Weighted Anderson clusters for the spin-(½, 1) Heisenberg chain with four-spin exchange

Each cell n ∈ ℤ has spins aₙ and bₙ of lengths ½ and 1 (ħ = 1), and

H = Σₙ [aₙ·bₙ + bₙ·aₙ₊₁ − 0.5 [(aₙ·bₙ)(aₙ₊₁·bₙ₊₁) + (bₙ·aₙ₊₁)(bₙ₊₁·aₙ₊₂)]].

Bound the ground-state energy per cell, e, by sharing each coupling among its copies in a finite cluster, equally and then optimally.

Gaps come from the printed, rounded bounds.

If the translates of K add up to H, then e is at least K's lowest level. All bounds are verified and rounded outwards. On the consecutive sites a₁, b₁, a₂, b₂, a₃ (written a₁…a₃), equal shares give

K = (1/2) (a₁·b₁ + a₂·b₂ + b₁·a₂ + b₂·a₃) − (1/2) [(a₁·b₁)(a₂·b₂) + (b₁·a₂)(b₂·a₃)].

The sectors of K begin at −2.4124 for total spin ½ (6 multiplets), −1.518 for 3/2 (7), 0.073 for 5/2 (4) and 0.75 for 7/2 (1). The lowest is a root of 32λ³ + 96λ² + 35λ − 25. So e ≥ −2.413.

The lowest multiplet has ⟨a₁·b₁⟩ = −0.96 and ⟨a₂·b₂⟩ = −0.72; ⟨b₁·a₂⟩ = −0.72 and ⟨b₂·a₃⟩ = −0.96. To first order, moving part of a positive coupling to a copy with a higher mean raises the level. Optimizing and rounding gives

K = −0.25 a₁·b₁ + 1.25 a₂·b₂ + 1.25 b₁·a₂ − 0.25 b₂·a₃ − 0.5 (a₁·b₁)(a₂·b₂) − 0.5 (b₁·a₂)(b₂·a₃).

The sectors of K begin at −(5 + √14)/4 ≈ −2.1854 for total spin ½, −2.051 for 3/2, −1.711 for 5/2 and 0.75 for 7/2. So e ≥ −2.186.

Matrix-product states of bond dimension χ give e ≤ −1.994 (χ = 2), −2.022 (χ = 4) and −2.023 (χ = 8 to 48). For 8 of the 13 clusters tried, picked by their results, the table has the lower bound with equal shares, that level's total spin, and the bound with optimized shares. A gap is the distance to −2.023 as a fraction of |e| ≈ 2.023.

cluster | spins | states | equal shares | total spin | gap | optimized | gap | time
b₁…b₃ | 5 | 108 | −2.091 | 2 | 3.4% | −2.089 | 3.3% | 0.01 s
a₁…b₃ | 6 | 216 | −2.182 | 3/2 | 7.9% | −2.086 | 3.1% | 0.04 s
b₁…b₄ | 7 | 648 | −2.061 | 5/2 | 1.9% | −2.043 | 0.99% | 0.1 s
a₁…b₄ | 8 | 1296 | −2.134 | 2 | 5.5% | −2.043 | 0.99% | 0.5 s
a₁…a₅ | 9 | 2592 | −2.199 | 3/2 | 8.7% | −2.043 | 0.99% | 0.8 s
b₁…b₅ | 9 | 3888 | −2.050 | 3 | 1.3% | −2.035 | 0.59% | 4 s
b₁…a₆ | 10 | 7776 | −2.109 | 5/2 | 4.3% | −2.034 | 0.54% | 8 s
a₁…a₆ | 11 | 15552 | −2.161 | 2 | 6.8% | −2.034 (unconverged) | 0.54% | 11 s

So −2.034 ≤ e ≤ −2.023. The lower bound comes from the row b₁…a₆, by a separate certificate that is not printed. Optimized, b₁…b₄ already beats the −2.050 of nine spins with equal shares. On a₁…a₅ optimizing gains 0.156. With the rest kept equal, reweighting aₙ·bₙ and bₙ·aₙ₊₁ alone recovers 85% of the unrounded gain; (aₙ·bₙ)(aₙ₊₁·bₙ₊₁) and (bₙ·aₙ₊₁)(bₙ₊₁·aₙ₊₂) alone, 48% (separate gains need not add up).

On b₁…a₆, the rounded shares below, listed from left to right, prove e ≥ −2.035. This cluster's −2.034 in the table above uses the shares before rounding. At the optimum, some state of the lowest level gives all copies of a term one mean. The means are uncertified.

term | copies' means at equal shares | new shares | common mean at the optimum | trial state
aₙ·bₙ | −0.80, −0.82, −0.81, −0.72 | 0.18, 0.71, 0.32, −0.21 | −0.723 | −0.721
bₙ·aₙ₊₁ | −0.66, −0.61, −0.60, −0.70, −0.96 | −0.21, 0.31, 0.72, 0.18, 0 | −0.722 | −0.721
(aₙ·bₙ)(aₙ₊₁·bₙ₊₁) | 0.71, 0.71, 0.65 | 0.13, −0.22, −0.41 | 0.590 | 0.582
(bₙ·aₙ₊₁)(bₙ₊₁·aₙ₊₂) | 0.49, 0.45, 0.50, 0.71 | −0.4, −0.23, 0.14, −0.01 | 0.588 | 0.582

Periodic rings have the uncertified energies per cell −2.0299 for 4 cells (inside [−2.034, −2.023]), −2.0254 for 5 (inside) and −2.0243 for 6 (inside).

With coupling J on (aₙ·bₙ)(aₙ₊₁·bₙ₊₁) and (bₙ·aₙ₊₁)(bₙ₊₁·aₙ₊₂), the cluster a₁…a₃ has these rounded best shares. The upper bounds use χ ≤ 16.

J | equal-share bound | shares of aₙ·bₙ | bₙ·aₙ₊₁ | e ≥ | e ≤
−0.25 | −2.049 | −0.125, 1.125 | 1.125, −0.125 | −1.839 | −1.735
−0.75 | −2.781 | −0.375, 1.375 | 1.375, −0.375 | −2.539 | −2.316
−1 | −3.152 | −0.5, 1.5 | 1.5, −0.5 | −2.896 | −2.611
−1.5 | −3.901 | −0.75, 1.75 | 1.75, −0.75 | −3.620 | −3.206